Torsional levels of cyclopropylamine

Let φ be the H–C–N–(lone pair) dihedral angle of cyclopropylamine (SMILES NC1CC1). In cm⁻¹, on 2π-periodic functions,

H = −F d²/dφ² + V, F = 10, V = 930 + 168 cos φ − 471 cos 2φ + 344 cos 3φ + 25 cos 4φ − 28 cos 5φ.

V was fitted to MP2/def2-TZVP energies along a relaxed scan (rms error 0.9 cm⁻¹), and F to the inverse reduced moment of inertia; the rounded numbers define H. Let E₀ < E₁ < … be the levels whose states are even in φ. Bound the ground level E₀ and the spacings above it, and find what they prove about the shape of cyclopropylamine. All claims are about this model, not about experiment.

Bounds, including derived ones, the tabulated min U and any figure marked "at least", are rounded outwards (lower ones down, upper ones up). Percentages come from the printed numbers.

Between 0° and 180°, V peaks at 0° (968.0) and 106° (1577.4). The well at 45° has V = 800.34 and V″ = 1990.4, so its harmonic quantum is √(2·10·1990.4) = 199.52 and its harmonic ground level 900.10. The well at 180° has V = 0.00 and V″ = 4048.0, so its harmonic quantum is √(2·10·4048.0) = 284.53 and its harmonic ground level 142.27.

For any S(φ), Barta's inequality with exp S gives E₀ ≥ min U, where U = V − 10(S″ + S′²). A cosine series S makes U a polynomial in cos φ, whose minimum is checked by Sturm's theorem.

S = −9.8 cos φ gives U ≈ 449.8 + 70.0 cos φ + 9.2 cos 2φ + 344.0 cos 3φ + 25.0 cos 4φ − 28.0 cos 5φ, with the minima 108.0 at 62° and 98.0 at 180°.

S = −10.76 cos φ + 0.8 cos 2φ gives a U with the minima 140.81 at 70° and 138.86 at 169°.

S = −8.587858 cos φ + 2.284627 cos 2φ + 0.4119654 cos 3φ gives a U with the minima 140.18607 at 155° and 140.18595 at 172°.

cosines in S | best min U found | distance to the upper bound 140.188128, relative to the zero-point energy 140 | time
1 | 98.0 | 30% | 60 ms
2 | 138.8 | 0.99% | 100 ms
3 | 140.1859 | 0.0016% | 200 ms
4 | 140.18779 | 0.00024% | 300 ms

Excited levels need another argument. Keep cos mφ for m ≤ M. Within the omitted waves H ≥ 10m², and only the first 5 of them couple back, so a finite matrix bounds every level from below. That floor passes E₂ only from m ≈ √(883.9/10) = 9.4. The upper ends are Ritz values, and the results after this table use M = 24. Rows that would repeat the one above are left out.

M | E₀ | E₂ | time
4 | [−13, 202] | [389, 1016] | 7 ms
8 | [137.9, 141.9] | [866, 884] | 8 ms
12 | [140.184, 140.195] | [883.88131, 883.88146] | 10 ms
16 | [140.188126, 140.188131] | [883.881382, 883.881384] | 10 ms
20 | [140.188127, 140.188128] | [883.881383, 883.881384] | 20 ms

In this table Barta's bound with 4 cosines is passed at M = 16. The lowest harmonic level, 142.27, is too high by at least 2.0.

With E₁ in [680.3840, 680.3841], the spacing E₁ − E₀ is 540.19 to 540.20. The same truncation works in the other sector, where the bounds are subtracted before rounding. Among sin mφ, the lowest level is 275.57 to 275.58 above E₀. E₀ is about 827.8 below the lowest peak, at 0°.

Which levels belong to the well at 45°? A Ritz vector's residual, over the certified distance to the neighbouring levels, bounds the error in any probability (Davis–Kahan), here by 7×10⁻⁷. The weights from 0° to 106°, with its symmetric images, are:

level | energy | weight
E₀ | [140.188127, 140.188128] | ≤ 0.001
E₁ | [680.3840, 680.3841] | ≤ 0.001
E₂ | [883.881383, 883.881384] | ≥ 0.999

So E₂ is the first of these levels to lie mostly in that range, and it is below the well's rim, 1577.4. That conformer of cyclopropylamine is 743.69 to 743.70 cm⁻¹ above the ground level. Against the well at 180°, the minima alone would say 800.34, and the harmonic levels 757.83.

Gaps and ratios use the printed bounds unless stated. Intermediate decimals and uncertified values are each rounded from full precision.